Two equal rooms joined by two doors

The hard box 0 < x < 18, 0 < y < 10 has a thin hard wall at x = 9, open for 0 < y < 3 and 4 < y < 10. Bound the lowest levels of the continuum −∇².

Bounds, including those on the lowest level's shift, are rounded outwards (lower ones down, upper ones up). Gaps and the shift come from the printed numbers.

Without the wall, the first levels are 53π²/4050 = 0.1292 and 181π²/8100 = 0.220543. With the doors shut, the first is 181π²/8100 = 0.220543. At energy E, the mode sin qy with q = mπ/10 has κ = √(q² − E), and with unit value at the wall and zero at both ends, its slope drops there by D = 2κ coth 9κ.

Weinstein's method lowers the levels by relaxing ψ = 0 on the wall to the single condition ∫gψ dy = 0. Take g = 2 on (3, 3.25), 1 on (3.25, 3.75) and 3 on (3.75, 4), so that G = ∫g sin qy dy = [2 cos(3q) − cos(13q/4) + 2 cos(15q/4) − 3 cos(4q)]/q. At E = 0.168:

m | κ | D | G | G²/D ≤
1 | 0.26326i | −0.5405 | 1.5641 | −4.526
2 | 0.4762 | 0.9528 | 1.351 | 1.916
3 | 0.8487 | 1.697 | −0.346 | 0.071
4 | 1.188 | 2.376 | −1.558 | 1.022
5 | 1.5164 | 3.033 | −0.977 | 0.315
6 | 1.840 | 3.680 | 0.593 | 0.096
7 | 2.1606 | 4.321 | 1.325 | 0.407
8 | 2.4796 | 4.959 | 0.539 | 0.059
9 | 2.7976 | 5.595 | −0.670 | 0.081
10 | 3.1147 | 6.229 | −0.916 | 0.135

The later terms add at most 0.385, for a total of at most −0.039. A negative total means that the constraint removes the one level below E, so λ₁ ≥ 0.168. From above, let ψ solve −∇²ψ = Eψ in each room. Across the doors it is piecewise linear, with 0 at the ends and 1 at 1.5, 1 at 2.5, 2 at 4.5 and 3 at 7. Its transform is F = [2/3 sin(3q/2) + 2 sin(5q/2) − 2 sin(3q) − 4 sin(4q) + 18/5 sin(9q/2) + 7/5 sin(7q)]/q². At E = 0.172:

m | κ | D | F | F²D ≤
1 | 0.27075i | −0.6366 | 9.959 | −63.13
2 | 0.4720 | 0.9444 | −4.896 | 22.64
3 | 0.8463 | 1.693 | 1.160 | 2.28
4 | 1.18623 | 2.3725 | 2.7361 | 17.77
5 | 1.515 | 3.030 | 0.893 | 2.42
6 | 1.839 | 3.678 | −0.193 | 0.14
7 | 2.1597 | 4.319 | −1.176 | 5.98
8 | 2.479 | 4.958 | −0.744 | 2.75
9 | 2.797 | 5.594 | 0.588 | 1.94
10 | 3.114 | 6.228 | 0.500 | 1.56

The later terms add at most 5.64, for a total of at most −0.01. This has the sign of ∫|∇ψ|² − Eψ², so λ₁ ≤ 0.172. With several functions of each kind the sums become matrices, whose negative eigenvalues count the levels. The first row below starts afresh, with a constant g on each piece of wall and a single hat function in each door, and later rows subdivide these, most finely near the wall's tips. Levels that the first row already fixes to within 0.05% are left out.

functions g, ψ | λ₁ | λ₃ | λ₄ | λ₁'s gap/shift | time
1, 2 | 0.167 to 0.182 | 0.395 to 0.408 | 0.488 to 0.515 | 29% | 0.1 s
4, 6 | 0.1682 to 0.1712 | 0.3972 to 0.4019 | 0.4901 to 0.4958 | 5.8% | 0.2 s
8, 14 | 0.16881 to 0.16938 | 0.3975 to 0.3983 | 0.4913 to 0.4924 | 1.1% | 0.2 s
18, 30 | 0.168994 to 0.169053 | 0.3977 to 0.3978 | 0.4916 to 0.4918 | 0.11% | 0.4 s

The shift of λ₁ from the shut room is 0.05149 to 0.05155, and the table divides by the first. This shift is also the splitting from the lowest odd state, since that ignores the doors.